20 spin-polarized electrons on Haldane's sphere at 2l = 25 with Coulomb repulsion in the n = 1 level

N = 20 spin-polarized electrons share the 26 orbitals of one Landau level on a sphere, a finite shell with l = 25/2. That is the value 2l = (5/4) N of the conjugate Laughlin ν = 4/5 state. With n_m the number of pairs of angular momentum 2l − m (m odd), and Haldane's pseudopotentials V_m as coefficients,
H = 0.4621 n₁ + 0.3614 n₃ + 0.2716 n₅ + 0.2314 n₇ + 0.2075 n₉ + 0.1916 n₁₁ + 0.1804 n₁₃ + 0.1723 n₁₅ + 0.1663 n₁₇ + 0.1621 n₁₉ + 0.1591 n₂₁ + 0.1573 n₂₃ + 0.1566 n₂₅.
These are the rounded values for 1/r (in units of e²/εℓ) in the n = 1 Landau level, with r the chord in magnetic lengths ℓ and radius √(23/2). There is no neutralizing background. Bound the ground-state energy E.

Bounds are rounded outwards (lower ones down, upper ones up), and the certificate's constant down. Gaps come from the printed numbers, and the shares of the excess are rounded to sum to 100%.

The 13 numbers n_m ≥ 0 sum to 190. Spread evenly over the pair states they give 50.537, the mean energy of all 230,230 states. The occupations 01111111111000011111111110 of the L_z orbitals give E ≤ 50.019. An unrestricted determinant (0.2 s) gives E ≤ 49.911. The best vector in 5,444 occupation states (2 s) gives E ≤ 49.829. Gaps to the best upper bound are given as shares of the 0.708 gained below that mean.

Minimizing ⟨H⟩ over mean n_m, under conditions that every state obeys, bounds E from below. The rank-k density multipole has the square G_k = 20 + 2 Σ R_k(m) n_m ≥ 0, where the 6j symbol in R_k(m) = 26(−1)^m{25/2 25/2 25−m; 25/2 25/2 k} makes it a polynomial in x = (25 − m)(26 − m)/337.5 − 1: R₁ = x, R₂ = (675 x² + 2 x − 225)/448. The six holes form h_m = n_m − (7/13) w_m ≥ 0 pairs in a channel of w_m states, so n₁ ≥ 343/13, n₃ ≥ 315/13, n₅ ≥ 287/13 and so on.
With G₁ alone, the minimum 42.521 has n₇ = 907/7 and n₉ = 423/7, where R₁ ≈ 0.013, −0.194 and G₁ = 0. Dually, with rounded multipliers, every V_m ≥ 0.2298 + 0.1152 R₁, and Σ R_k n_m ≥ −10, so E ≥ 190·0.2298 − 10·0.1152 ≥ 42.510.
With G₁ and G₂ alone, the minimum 46.793 has n₁ = 2.875, n₅ ≈ 140.54 and n₂₅ ≈ 46.59, where R₂ ≈ 0.413, −0.411, 1.000 and G₁ = G₂ = 0. Dually, again with rounded multipliers, every V_m ≥ 0.2622 + 0.2045 R₁ + 0.0988 R₂, so E ≥ 190·0.2622 − 10·0.3033 ≥ 46.785.
With G₁, …, G₃ alone, the minimum 49.093 has n₁ ≈ 26.92, n₅ ≈ 86.28, n₁₅ ≈ 74.43 and n₁₇ ≈ 2.37, where R₃ ≈ 0.025, −0.340, 0.252, −0.031 and G₁ = G₂ = G₃ = 0.
With G₁, …, G₄ alone, the minimum 49.203 has n₁ ≈ 30.49, n₅ ≈ 59.68, n₇ ≈ 30.40, n₁₅ ≈ 63.23 and n₂₃ ≈ 6.20, where R₄ ≈ −0.277, 0.152, 0.379, −0.431, 0.827 and G₁ = G₂ = G₃ = G₄ = 0.
Each row gives the bound, and the multipole that its minimum violates most, both from unrounded n_m.
conditions | E ≥ | gap | worst multipole | time
G_k, k ≤ 1 | 42.521 | 1032% | G₂ = −164 | <1 ms
G_k, k ≤ 2 | 46.793 | 429% | G₃ = −169 | <1 ms
G_k, k ≤ 3 | 49.093 | 104% | G₇ = −84 | 1 ms
G_k, k ≤ 4 | 49.203 | 88% | G₇ = −80 | 2 ms
G_k, k ≤ 5 | 49.203 | 88% | G₇ = −80 | 2 ms
G_k, k ≤ 6 | 49.203 | 88% | G₇ = −83 | 2 ms
G_k, k ≤ 8 | 49.547 | 40% | G₉ = −45 | 3 ms
G_k, k ≤ 10 | 49.628 | 28% | G₁₃ = −16 | 4 ms
G_k, k ≤ 12 | 49.628 | 28% | G₁₃ = −20 | 6 ms
G_k, k ≤ 16 | 49.644 | 26% | G₁₉ = −13 | 9 ms
G_k, k ≤ 20 | 49.650 | 25% | all ≥ 0 | 10 ms
all G_k, holes | 49.777 | 7.3% | all ≥ 0 | 20 ms
Onsager's choice, subtracting the potential's own multipole expansion, gives 48.791 (gap 147%).

A rounded certificate for the full linear program subtracts
0.07276 G₁ + 0.02369 G₂ + 0.00115 G₁₁ + 0.00217 G₁₆ + 0.00159 G₁₇ + 0.0736 h₁ + 0.03962 h₃ + 0.00429 h₁₁ + 0.00695 h₁₃ + 0.00462 h₁₅ + 0.00575 h₁₇ + 0.00295 h₁₉
from H, leaving the constant 1.160804 and pair energies ≥ 0.255868. So E ≥ 190·0.255868 + 1.160804 ≥ 49.775. The best trial state's excess of 0.054 over that sits, by unrounded values, in G₂ (23%), G₁₁ (14%), G₁₆ (14%), G₁₇ (10%), h₁₁ (9%) and h₁₃ (8%), with the other 22% in smaller terms. The unrounded certificate, which isn't printed, proves the stronger 49.777.

For cubic O, O†O + OO† has no three-body part, so it constrains the n_m too. Its positivity for O = a†a†a† (T1: 33 blocks up to 4×4, 60 ms) leaves the bound as it is. Adding O = a†a†a (T2: 37 blocks up to 13×13, 0.2 s) gives 49.813 (gap 2.3%). In all, 49.813 ≤ E ≤ 49.829, with the lower bound from the run with T2, whose own certificate isn't printed.

The mean n_m for m ≤ 19 at each optimum, and the structure factor from all the unrounded n_m (uncertified):
m | x | spread evenly | linear program | + T1, T2 | best trial
1 | 0.78 | 28.65 | 26.38 | 26.38 | 26.38
3 | 0.50 | 26.31 | 24.23 | 24.23 | 24.31
5 | 0.24 | 23.97 | 22.27 | 25.26 | 25.89
7 | 0.01 | 21.63 | 30.78 | 24.95 | 23.81
9 | −0.19 | 19.29 | 18.65 | 20.22 | 20.05
11 | −0.38 | 16.95 | 15.62 | 16.60 | 16.73
13 | −0.54 | 14.62 | 13.46 | 13.72 | 14.05
15 | −0.67 | 12.28 | 11.31 | 11.31 | 11.76
17 | −0.79 | 9.94 | 9.15 | 9.55 | 9.66
19 | −0.88 | 7.60 | 7.00 | 7.66 | 7.67
G_k/20 for k = 1, …, 12, linear program: 0, 0, 0.01, 1.00, 0.10, 0.16, 0.03, 0.75, 0.31, 0.20, 0, 0.44.
+ T1, T2: 0.00, 0.02, 0.11, 0.72, 0.26, 0.20, 0.23, 0.34, 0.34, 0.31, 0.30, 0.31.
Best trial: 0.00, 0.03, 0.15, 0.61, 0.31, 0.24, 0.21, 0.30, 0.33, 0.34, 0.33, 0.30.

Adding ⟨H⟩ ≤ 49.829 and extremizing each quantity proves that every ground state has 26.38 ≤ ⟨n₁⟩ ≤ 26.60, 24.23 ≤ ⟨n₃⟩ ≤ 24.64, 8.80 ≤ ⟨G₄⟩ ≤ 16.11 and G₁ ≤ 0.203. As L(L + 1) = 168.75 G₁, its angular momentum is L ≤ 5, out of a possible 60.